A one-dimensional cluster A₂BC with contact forces

The real line holds two bosons A of mass 1, one particle B of mass 1 and one particle C of mass 9. H = Σpᵢ²/2mᵢ + Σgᵢⱼδ(xᵢ − xⱼ) over six pairs (ħ = 1), where g(AA) = −3, g(AB) = −1, g(AC) = −3 and g(BC) = −1. Is A₂BC stable, and where is the bottom E of its spectrum?

Decimal bounds, including those on the margin of stability, are rounded outwards (lower ones down, upper ones up). Percentages come from the printed bounds.

A pair of reduced mass μ has the cusp exp(−κ|x|), with κ = −μg: κ(AA) = 3 × 1/2 = 3/2, κ(AB) = 1 × 1/2 = 1/2, κ(AC) = 3 × 9/10 = 27/10 and κ(BC) = 1 × 9/10 = 9/10. So A₂ is bound at −½ × 3/2 × 3 = −9/4, AB is bound at −½ × 1/2 × 1 = −1/4, AC is bound at −½ × 27/10 × 3 = −81/20 and BC is bound at −½ × 9/10 × 1 = −9/20.

Hall–Post: the internal kinetic energy is the sum of the pairs' relative ones with weights (mᵢ + mⱼ)/12, and each weight divides that pair's energy. That gives E ≥ −(9/4)/(1/6) − 2 × (1/4)/(1/6) − 2 × (81/20)/(5/6) − (9/20)/(5/6) = −669/25 = −26.7600.

Barta: E is at least the least Hψ/ψ of any positive ψ. The product ψ of the six cusps cancels every δ, and decays in each gap at the rate a = Σκ of the pairs spanning it. With vᵢ = −∂ᵢ ln ψ/mᵢ, the six orderings up to reflection have
ordering | a | v | Hψ/ψ = −Σ½mv² | probability, rounded to sum to 1
AABC | 47/10, 32/5, 63/10 | −47/10, −17/10, 1/10, 7/10 | −2209/200 − 289/200 − 1/200 − 441/200 = −147/10 | 0.0735
AACB | 47/10, 32/5, 19/10 | −47/10, −17/10, 1/2, 19/10 | −2209/200 − 289/200 − 9/8 − 361/200 = −771/50 | 0.2437
ABAC | 47/10, 28/5, 63/10 | −47/10, −9/10, −7/10, 7/10 | −2209/200 − 81/200 − 49/200 − 441/200 = −139/10 | 0.0840
ABCA | 47/10, 28/5, 47/10 | −47/10, −9/10, 1/10, 47/10 | −2209/200 − 81/200 − 9/200 − 2209/200 = −1127/50 | 0.1126
ACAB | 47/10, 28/5, 19/10 | −47/10, −1/10, 37/10, 19/10 | −2209/200 − 9/200 − 1369/200 − 361/200 = −987/50 | 0.2785
BAAC | 19/10, 28/5, 63/10 | −19/10, −37/10, −7/10, 7/10 | −361/200 − 1369/200 − 49/200 − 441/200 = −111/10 | 0.2077
The least value, in ABCA, proves E ≥ −1127/50 = −22.5400. The probabilities go as 1/Πa, and averaging with their unrounded values gives E ≤ −16.3465.

The v need not be a gradient. Squaring ∂ᵢ + mᵢvᵢ proves E ≥ −max Σ½mv² whenever the separation speeds of two neighbours, before and after their exchange, add up to at least −2g: 6 for AA, 2 for AB, 6 for AC and 2 for BC. The optimum rounds to this, with v reversed and negated in mirror images.
ordering | v | Σ½mv²
AABC | −4.95, −1.95, 0.17, 0.75 | 16.6982
AACB | −4.86, −1.86, 0.53, 1.95 | 16.7049
ABAC | −4.86, −1.27, −1.39, 0.83 | 16.68235
ABCA | −4.15, −0.88, 0.12, 3.9 | 16.66825
ACAB | −4.06, −0.17, 3.44, 2.17 | 16.6431
BAAC | −2.62, −4.21, −1.21, 0.9 | 16.6713
In ACAB, for instance, AC has 3.89 + 2.11 = 6 with CAAB, CA has 3.61 + 2.39 = 6 with AACB and AB has −1.27 + 3.27 = 2 with ACBA. Hence E ≥ −16.7049.

For an upper bound, let the rate in a gap depend freely on the two groups that it separates: a = 4.5 for A–ABC, 2.1 for B–A₂C, 7 for C–A₂B, 6.5 for A₂–BC and 5.7 for AB–AC.
ordering | probability | v | Σ½mv² | contacts Σga
AABC | 0.0741 | −4.5, −2, −0.5, 7/9 | 14.97 | −13.5 − 6.5 − 7 = −27
AACB | 0.2471 | −4.5, −2, 22/45, 2.1 | 15.41 | −13.5 − 19.5 − 2.1 = −35.1
ABAC | 0.0845 | −4.5, −1.2, −1.3, 7/9 | 14.41 | −4.5 − 5.7 − 21 = −31.2
ABCA | 0.1315 | −4.5, −1.2, 2/15, 4.5 | 21.05 | −4.5 − 5.7 − 13.5 = −23.7
ACAB | 0.2817 | −4.5, −2/15, 3.6, 2.1 | 18.89 | −13.5 − 17.1 − 2.1 = −32.7
BAAC | 0.1811 | −2.1, −3.6, −1.3, 7/9 | 12.25 | −2.1 − 17.1 − 21 = −40.2
The unrounded entries give E ≤ −16.4766, and sums of 3, 8 and 24 such functions, with identical particles told apart and then symmetrized, give −16.5059, −16.5472 and −16.5605 (1.3 s).

Against E ≤ −16.5605, relative gaps are 62% for Hall–Post, 36% for Barta and 0.68% for the unrounded v, whose bound is −16.6736 (20 ms). Uncertified, the optimum's multipliers (and the trial state) give probability 0.296 (0.288) to ACAB, 0.247 (0.248) to AACB and 0.149 (0.169) to BAAC, the trial state's three likeliest orderings, while ⟨δ⟩ is 2.58 (2.53) for AA, 1.53 (1.49) for AB, 3.47 (3.46) for AC and 1.74 (1.78) for BC.

The same bound on the fragments gives thresholds of at least −13.8943 for B + A₂C, at least −5.4344 for A + ABC, −43/10 for AB + AC, at least −3.2198 for C + A₂B and −27/10 for A₂ + BC. So A₂BC is stable, by at least 2.6662, or about 16% of |E|.